Lower bounds from smaller clusters, for charges (−1, +4, −1, −2) of masses (3, 2, 1, 1)

Four point charges move in continuous three-dimensional space, with H = Σ pᵢ²/2mᵢ + Σᵢ<ⱼ qᵢqⱼ/rᵢⱼ and ħ = 1. Particles 1 to 4 have charges −1, +4, −1, −2 and masses 3, 2, 1, 1. E is the bottom of the spectrum, at zero total momentum. Labels such as 12 name groups of particles. Bound E by splitting H.

Bounds are rounded outwards (lower ones down, upper ones up). Gaps, and percentages of them, come from the printed numbers.

If H is split into pieces, E is at least the sum of their ground energies. An attraction −g/r with kinetic energy νk²/2, where the momentum k is conjugate to the separation, has the ground energy −g²/(2ν). An isolated pair has ν = 1/mᵢ + 1/mⱼ:
attracting pairs | g | ν | energy alone
12 | 4 | 5/6 | −9.6
23 | 4 | 1.5 | −16/3
24 | 8 | 1.5 | −64/3

Drop the repulsions (13, 14, 34) and divide each particle's kinetic energy equally among its attractions. Rounded down, the pairs get ν₁₂ = 0.5; ν₂₃ = ν₂₄ = 7/6, so E ≥ −½[16/0.5 + 16/(7/6) + 64/(7/6)] ≥ −50.286. Better, particle 2 gives 0.56 to 12 and 0.44 to 24. Then ν₁₂ = 0.6133; ν₂₃ = 1; ν₂₄ = 1.22, and E ≥ −½[16/0.6133 + 16/1 + 64/1.22] ≥ −47.274.

At zero total momentum p₁ can be eliminated, and any combination Σcₙpₙ with cⱼ − cᵢ = 1 (and c₁ = 0) is conjugate to the separation of i and j. A semidefinite program picks
k₁₂ = p₂ + 0.64p₃ + 0.78p₄, ν₁₂ = 0.738
k₂₃ = −0.12p₂ + 0.88p₃ − 0.04p₄, ν₂₃ = 1.312
k₂₄ = −0.22p₂ + 0.01p₃ + 0.78p₄, ν₂₄ = 1.45
To three decimals, Σνk² is 0.827p₂² + 1.318p₃² + 1.333p₄² + 0.661p₂·p₃ + 0.666p₂·p₄ + 0.667p₃·p₄, and twice the kinetic energy is 0.833p₂² + 1.333p₃² + 1.333p₄² + 0.667p₂·p₃ + 0.667p₂·p₄ + 0.667p₃·p₄. Unrounded, the latter minus the former is positive semidefinite. So E ≥ −½[16/0.738 + 16/1.312 + 64/1.45] ≥ −39.007.

A triple can also keep part of a repulsion. Each takes a positive part of the kinetic form, which fixes its three ν (rounded here, with their shares of the isolated values; the rest of each is spent in triples that lack that pair). Its energy is at least inf (hφ)/φ for its Hamiltonian h and any φ > 0 (Barta). Here log φ is a polynomial of 255 terms in compactified distances, and Bernstein expansions verify the infimum. With optimized shares:
123: potential −0.76/r₁₂ − 1.36/r₂₃ + 1/r₁₃, with ν₁₂ = 0.1769 (21%), ν₂₃ = 0.5360 (36%), ν₁₃ = 0.3343 (25%). Its pair 23 alone would have −1.725, and the triple is above −1.8805.
124: potential −3.24/r₁₂ − 5.92/r₂₄ + 2/r₁₄, with ν₁₂ = 0.6461 (78%), ν₂₄ = 1.1007 (73%), ν₁₄ = 0.9017 (68%). Its pair 24 alone would have −15.92, and the triple is above −18.6332.
234: potential −2.64/r₂₃ − 2.08/r₂₄ + 2/r₃₄, with ν₂₃ = 0.8607 (57%), ν₂₄ = 0.3977 (27%), ν₃₄ = 0.7886 (39%). Its pair 24 alone would have −5.439, and the triple is above −5.8784.
So E ≥ −1.8805 − 18.6332 − 5.8784 ≥ −26.393.

From above, 200 correlated Gaussians give E ≤ −26.136, in ball arithmetic. Relative to that energy:
pieces | E ≥ | gap | seconds
pairs, equal shares | −50.286 | 92% | –
pairs, tuned shares | −47.274 | 81% | –
pairs, mixed momenta | −39.007 | 49% | 0.05
triples | −26.393 | 0.98% | 89
Thus −26.393 ≤ E ≤ −26.136, from the row for triples. Triples close 98% of the gap that pairs leave.

The rest is uncertified. The triples' own trial energies add up to −26.307, so up to about 33% of their gap comes from bounding them, and the rest from the splitting. With the repulsions dropped, the best triples would give about −38.5. In the Gaussian state the repulsion is 1.06 (13), 5.58 (14) and 2.14 (34), or 68% of the pairs' gap of 12.871. Each triple's mean in that state exceeds its bound. The last column is the loss, relative to |E|, of the best splitting without that triple and its copies.
triple | mean | excess, over all copies | loss without it
123 | −1.8168 | 0.0637 | 5.4%
124 | −18.5474 | 0.0858 | 25%
234 | −5.7719 | 0.1065 | 13%

The relaxations' optimal ⟨1/r⟩, beside the Gaussian state's:
pairs | coupling | pairs' optimum | triples' optimum | Gaussians
12 | −4 | 5.42 | 4.0 | 4.00
13 | +1 | dropped | 1.1 | 1.06
14 | +2 | dropped | 2.7 | 2.79
23 | −4 | 3.05 | 1.3 | 1.18
24 | −8 | 5.52 | 5.0 | 5.04
34 | +2 | dropped | 1.1 | 1.07